Can HeH₅⁶⁺ as a piece of the face-centred cubic lattice hold together at any size?

Nuclei 1–6, of charges 1, 1, 2, 1, 1, 1, are fixed at (0,1,0), (0,1,2), (1,0,0), (1,1,1), (2,0,1) and (2,2,1), in units of a/√2. An electron in ℝ³, at distances r₁, …, r₆ from them, has H = −½Δ − 1/r₁ − 1/r₂ − 2/r₃ − 1/r₄ − 1/r₅ − 1/r₆ in atomic units. Does its ground energy E(a), plus the nuclear repulsion, ever fall below He⁺'s −2? If the charges are multiplied by t, below which t* does some size fall under the scaled atom's −2t²?

Bounds are rounded outwards (lower ones down, upper ones up), with coefficients of −1/a² rounded up and sizes after "up to" rounded down. The gap comes from the printed bounds.

The point group C₂ makes the sites within {1,5} and {2,6} equivalent. The repulsion is u/a with u = 10/1 + 2/1.41 + 8/1.73, which with exact distances is between 16 and 16.1. So HeH₅⁶⁺ can be bound only where B = a(−2 − E) exceeds u.

Large a. For any vector field F, ‖∇ψ + Fψ‖² ≥ 0 shows that E is above the least value of W = potential + ½div F − ½F². Take F radial, of size Z(1 − r²/(0.5a)²), within 0.5a of each nucleus Z, and zero elsewhere. There the other charges Z′, at distances xa, attract by at most Φ/a + Gr/a², with Φ = Σ Z′/x and G = Σ Z′/(x(x − 0.5)). So W ≥ −Z²/2 − Φ/a − Gr/a² + (Z²r²/2 − 2Zr)/(0.5a)². Minimizing over r leaves −Z²/2 − Φ/a − (2 + 0.25G/Z)²/(0.5a²). Outside, W is harmonic, and it jumps up on leaving a sphere, so it is no lower. With exact distances and Φ and G rounded up, E is above the least of these:
site 1: Φ = 3/1 + 1/1.41 + 2/1.73 ≈ 4.87 and G = 3/(1×0.5) + 1/(1.41×0.914) + 2/(1.73×1.23) ≈ 7.72, giving −0.5 − 4.87/a − 30.9/a²;
site 2: Φ = 1/1 + 1/1.41 + 4/1.73 ≈ 4.02 and G = 1/(1×0.5) + 1/(1.41×0.914) + 4/(1.73×1.23) ≈ 4.65, giving −0.5 − 4.02/a − 20.1/a²;
site 3: Φ = 3/1 + 2/1.73 ≈ 4.16 and G = 3/(1×0.5) + 2/(1.73×1.23) ≈ 6.94, giving −2 − 4.16/a − 16.5/a²;
site 4: Φ = 6/1 ≈ 6 and G = 6/(1×0.5) ≈ 12, giving −0.5 − 6/a − 50/a².

Small a. E rises with a (Lieb–Simon) from the united atom's −24.5, so B ≤ u up to a = 16/22.5 ≥ 0.71. Birman–Schwinger floors carry that on. They keep 3 shells of Sturmians a site, and overstate the attraction by giving all later shells the next one's strength, 1/4:
E(0.71) ≥ −8.25 covers a ≤ 16/6.25, so up to 2.5.
E(2.5) ≥ −5.29 covers a ≤ 16/3.29, so up to 4.8.
From 4.8 on, the large-a formula gives B ≤ 9.3 ≤ 16. So no size of this HeH₅⁶⁺ is bound. With 1 and 2 shells the steps only get to 1.9 and 3.3. It takes 2 steps with 3 shells (40 ms) and 2 steps with 4 shells (70 ms).

Charges times t, at size a/t, have t² times the energy and t³ times the repulsion, so t* = sup B/u. (Below it the cluster beats one atom and bare nuclei, though it may still break up in other ways.) The floors below use 9 shells, or where starred Neumann bracketing with a sphere around each nucleus. Between rows E rises, and a²E lies above its chord, being a minimum of functions linear in a. That gives a ceiling on B throughout the stretch from the row before. The last column, from Gaussians, is uncertified.
a | E ≥ | B ≤ | B ≤, throughout | B ≈
0.25 | −14.65 | 3.17 | 3.67 | 3.16
0.5 | −10.15 | 4.08 | 4.08 | 4.07
0.75 | −7.870 | 4.41 | 4.41 | 4.40
1 | −6.506 | 4.51 | 4.52 | 4.50
1.25 | −5.605 | 4.51 | 4.54 | 4.49
1.5 | −4.978 | 4.47 | 4.52 | 4.43
2 | −4.206 | 4.42 | 4.52 | 4.31
2.5 | −3.786 | 4.47 | 4.50 | 4.23
3 | −3.541 | 4.63 | 4.63 | 4.20
4 | −3.295 | 5.18 | 5.19 | 4.17
5 | −3.192 | 5.96 | 5.96 | 4.16
6 | −3.109* | 6.66 | 6.66 | 4.16
7.5 | −2.819* | 6.15 | 6.66 | 4.16
Beyond 7.5, the large-a formula gives B ≤ 6.36. At a = 1 a Sturmian trial function has E ≤ −6.48, so B reaches 4.48. The ceiling 6.66 comes from 6 ≤ a ≤ 7.5, where B is really about 4.16, so most of the slack there is in the floors. So 4.48/16.1 ≤ t* ≤ 6.66/16, or t* is in [0.278, 0.417], a gap of 50% of the lower end.